Local energies of the spin-1 XX chain with single-ion anisotropy

Each site n ∈ ℤ has a spin Sₙ of length 1 (ħ = 1), and

H = Σₙ [SˣₙSˣₙ₊₁ + SʸₙSʸₙ₊₁ + 0.25 (Sᶻₙ)²].

Bound the ground-state energy per site, e, by Barta's inequality with Jastrow functions.

Bounds are rounded outwards (lower ones down, upper ones and ⟨H⟩ up), but values after ≈ are rounded to the nearest. Gaps come from the printed bounds.

Turning S₁, S₃, … by π about z leaves no positive off-diagonal element. The ground state is then nonnegative, so for any ψ > 0, e is an average of the local energy Hψ/ψ per site over configurations, and at least its minimum. For spins of length s and z component m, put ψ = φ Π √binomial(2s, s + m). A step from m to m ± 1 then contributes s ∓ m in place of a square root. In patterns, +, 0 and − are m = 1, 0 and −1.

For φ = 1 the local energy is 0.25 on the repeated pattern +, −1 on 0, −0.875 on +0, −1.75 on +−, −7/6 on +0− and −1.3125 on +0+−, and a search of all patterns finds nothing lower than −1.75.

For φ = Πₙ u^((Sᶻₙ)²), lowering Sᶻₙ and raising Sᶻₙ₊₁ multiplies φ by u^(−2Sᶻₙ + 2Sᶻₙ₊₁ + 2) (with the values before the move).

pattern | local energy | at u = 8/7
+ | 0.25 | 0.2500
0 | −u² | −1.3061
+0 | −0.875 | −0.8750
+− | 0.25 − 2u⁻² | −1.2813
+000 | −0.4375 − 0.5u² | −1.0906

Each piece of the local energy depends on at most two consecutive spins, so a configuration is a path through overlapping words, and the lowest is a cycle. The table shows a few, including the lowest from a search of them all, the pattern 0, so e ≥ −64/49 ≈ −1.3061. In units of 1/1568, the pieces that depend on a word's last spin and on none later add up to 392 on ++, −1568 on +0, −2009 on +−, −1176 on 0+, −2048 on 00, −1176 on 0−, −2009 on −+, −1568 on −0, 392 on −−. Each is at least −2048.

A matrix-product state of bond dimension 32 gives e ≤ −0.999. Each row below optimizes one factor for every product of z components of its type and of even degree. The factors printed above were simplified, so a row of the same type can do better. A gap is the distance to −0.999 as a fraction of that bound's depth below the infinite-temperature energy of 1/6.

products | factors | e ≥ | gap | some lowest patterns | ⟨H⟩ in ψ | time
one site | 1 | −1.295 | 25% | 0, +− | −0.842 | 0.01 s
pairs, distance ≤ 1 | 2 | −1.104 | 9.0% | 0, +−, +−0 | −0.931 | 0.01 s
pairs, distance ≤ 2 | 3 | −1.071 | 6.2% | 0, +−, +−0 | −0.954 | 0.01 s
pairs, distance ≤ 3 | 4 | −1.047 | 4.1% | 0, +−, ++−− | −0.974 | 0.04 s
pairs, distance ≤ 4 | 5 | −1.039 | 3.4% | 0, +−, ++−−0 | not computed | 0.2 s
degree ≤ 4, distance ≤ 2 | 8 | −1.058 | 5.1% | 0, +−, +0− | −0.935 | 0.04 s
degree ≤ 4, distance ≤ 3 | 17 | −1.036 | 3.2% | 0, +−, +0− | −0.965 | 0.2 s

So local energies and that state give −1.036 ≤ e ≤ −0.999. The lower bound comes from the optimized factors of the row “degree ≤ 4, distance ≤ 3”, by a separate certificate that is not printed. For comparison, locally translation-invariant density matrices on five spins give e ≥ −1.036 (0.3 s).